Counting the levels of a spiked oscillator

In the continuum in three dimensions, H = −∇² + V(r) (ħ = 1, mass ½), with V(r) = r² + 10/√r. For E = 24, 20 and 16, limit the number N(ℓ) of levels below E with angular momentum ℓ, and the total Σ(2ℓ + 1)N(ℓ).

Limits and their constants are rounded outwards to the digits shown (lower ones down, upper ones up), before being turned into whole counts. The tables' limits and the percentages come from the printed numbers.

In t = ln r, N(ℓ) counts the levels of −d²/dt² − q below −λ², where λ = ℓ + ½ and q = r²(E − V). At E = 24, q = −10r^(3/2) + 24r² − r⁴, which peaks at r ≈ 3.1 and vanishes at 0.174 and 4.38. As q ≤ 83.78 ≤ 9.5², only ℓ ≤ 8 can count (Hardy). Each nodal interval needs its own share of ∫q₊^p dt, where q₊ = max(q, 0) (Bargmann for p = 1, otherwise Glaser–Martin–Grosse–Thirring):
∫q₊ dt ≈ 77.213, times 1/2, gives N ≤ 38.61/λ
∫q₊² dt ≈ 4396.0, times 3/16, gives N ≤ 824.3/λ³
∫q₊⁴ dt ≈ 2.13076×10⁷, times 945/8192, gives N ≤ 2458000/λ⁷
Solvable wells in t, with y ∝ r^b, give both limits. Morse's c + A(2y − y²) has ⌈(√A − √(λ² − c))/|b| − ½⌉ levels. A negative count means none. Interval arithmetic proves:
(a) Aimed at ℓ = 6, y = (r/3.1)² allows q ≥ −11.12 + 94(2y − y²), so N ≥ ⌈4.347 − √(λ² + 11.12)/2⌉.
(b) Aimed at ℓ = 0, y = (r/3.2)^(5/2) allows q ≥ −0.13 + 83(2y − y²), so N ≥ ⌈3.144 − 2√(λ² + 0.13)/5⌉.
(c) Aimed at ℓ = 0, y = (r/3.1)² allows q ≤ 0.13 + 87(2y − y²), so N ≤ ⌈4.164 − √(λ² − 0.13)/2⌉.
The table has the three integral limits that depend on λ, which are to be rounded down, and the lettered ones, which are to be rounded up. Then come the range that all the limits prove, and the true N from a validated node count.
ℓ | p=1 | p=2 | p=4 | (a) | (b) | (c) | proved | N
0 | 77.3 | 6600 | 315000000 | 2.66 | 2.89 | 3.991 | 3–4 | 4
1 | 25.8 | 245 | 144000 | 2.51 | 2.52 | 3.44 | 3–4 | 3
2 | 15.5 | 52.8 | 4030 | 2.26 | 2.13 | 2.93 | 3 | 3
3 | 11.1 | 19.3 | 383 | 1.92 | 1.73 | 2.43 | 2–3 | 3
4 | 8.58 | 9.05 | 65.8 | 1.54 | 1.33 | 1.93 | 2 | 2
5 | 7.02 | 4.96 | 16.2 | 1.13 | 0.93 | 1.42 | 2 | 2
6 | 5.94 | 3.01 | 5.02 | 0.69 | 0.54 | 0.92 | 1 | 1
7 | 5.15 | 1.96 | 1.85 | 0.24 | 0.14 | 0.42 | 1 | 1
8 | 4.55 | 1.35 | 0.77 | −0.22 | −0.26 | −0.08 | 0 | 0
The total, 117, is bracketed by 3 + 9 + 15 + 14 + 18 + 22 + 13 + 15 = 109 and 4 + 12 + 15 + 21 + 18 + 22 + 13 + 15 = 120. For ℓ ≤ 8, Bargmann alone allows 661, and all the integrals 474. Numerically, as λ rises from ½, N drops at λ ≈ 1.499, 3.796, 5.972 and 8.100. These have Σλ ≈ 19.367 and Σλ³ ≈ 802.50, which are 50% and 97% of their Lieb–Thirring limits, 38.61 and 824.3.

At E = 20, q = −10r^(3/2) + 20r² − r⁴, which peaks at r ≈ 2.8 and vanishes at 0.252 and 3.86. As q ≤ 48.49 ≤ 7.5², only ℓ ≤ 6 can count. The integrals are about 43.148, 1434.5 and 2336700, so N ≤ 21.58/λ, 269.0/λ³ and 269600/λ⁷.
(a) Aimed at ℓ = 4, y = (r/2.7)² allows q ≥ −7.29 + 54(2y − y²), so N ≥ ⌈3.174 − √(λ² + 7.29)/2⌉.
(b) Aimed at ℓ = 0, y = (r/2.8)^(5/2) allows q ≥ −0.24 + 48(2y − y²), so N ≥ ⌈2.271 − 2√(λ² + 0.24)/5⌉.
(c) Aimed at ℓ = 0, y = (r/2.8)² allows q ≤ 49(2y − y²), so N ≤ ⌈3.000 − λ/2⌉.
ℓ | p=1 | p=2 | p=4 | (a) | (b) | (c) | proved | N
0 | 43.2 | 2160 | 34600000 | 1.80 | 1.99 | 2.75 | 2–3 | 3
1 | 14.4 | 79.8 | 15800 | 1.62 | 1.63 | 2.25 | 2–3 | 2
2 | 8.64 | 17.3 | 442 | 1.33 | 1.25 | 1.75 | 2 | 2
3 | 6.17 | 6.28 | 41.91 | 0.96 | 0.85 | 1.25 | 1–2 | 2
4 | 4.80 | 2.96 | 7.22 | 0.55 | 0.46 | 0.75 | 1 | 1
5 | 3.93 | 1.62 | 1.78 | 0.11 | 0.06 | 0.25 | 1 | 1
6 | 3.32 | 0.98 | 0.55 | −0.35 | −0.34 | −0.25 | 0 | 0
The total, 53, is bracketed by 2 + 6 + 10 + 7 + 9 + 11 = 45 and 3 + 9 + 10 + 14 + 9 + 11 = 56.

At E = 16, q = −10r^(3/2) + 16r² − r⁴, which peaks at r ≈ 2.4 and vanishes at 0.398 and 3.23. As q ≤ 21.84 ≤ 5.5², only ℓ ≤ 4 can count. The integrals are about 17.965, 274.26 and 91317, so N ≤ 8.983/λ, 51.43/λ³ and 10540/λ⁷.
(a) Aimed at ℓ = 0, y = (r/2.4)^(5/2) allows q ≥ −0.5 + 22(2y − y²), so N ≥ ⌈1.376 − 2√(λ² + 0.5)/5⌉.
(b) Aimed at ℓ = 0, y = (r/2.4)² allows q ≤ 22(2y − y²), so N ≤ ⌈1.846 − λ/2⌉.
ℓ | p=1 | p=2 | p=4 | (a) | (b) | proved | N
0 | 17.97 | 412 | 1350000 | 1.02 | 1.60 | 2 | 2
1 | 5.99 | 15.3 | 617 | 0.71 | 1.10 | 1–2 | 1
2 | 3.60 | 3.30 | 17.3 | 0.33 | 0.60 | 1 | 1
3 | 2.57 | 1.20 | 1.64 | −0.06 | 0.10 | 0–1 | 1
4 | 1.997 | 0.57 | 0.29 | −0.45 | −0.40 | 0 | 0
The total, 17, is bracketed by 2 + 3 + 5 = 10 and 2 + 6 + 5 + 7 = 20.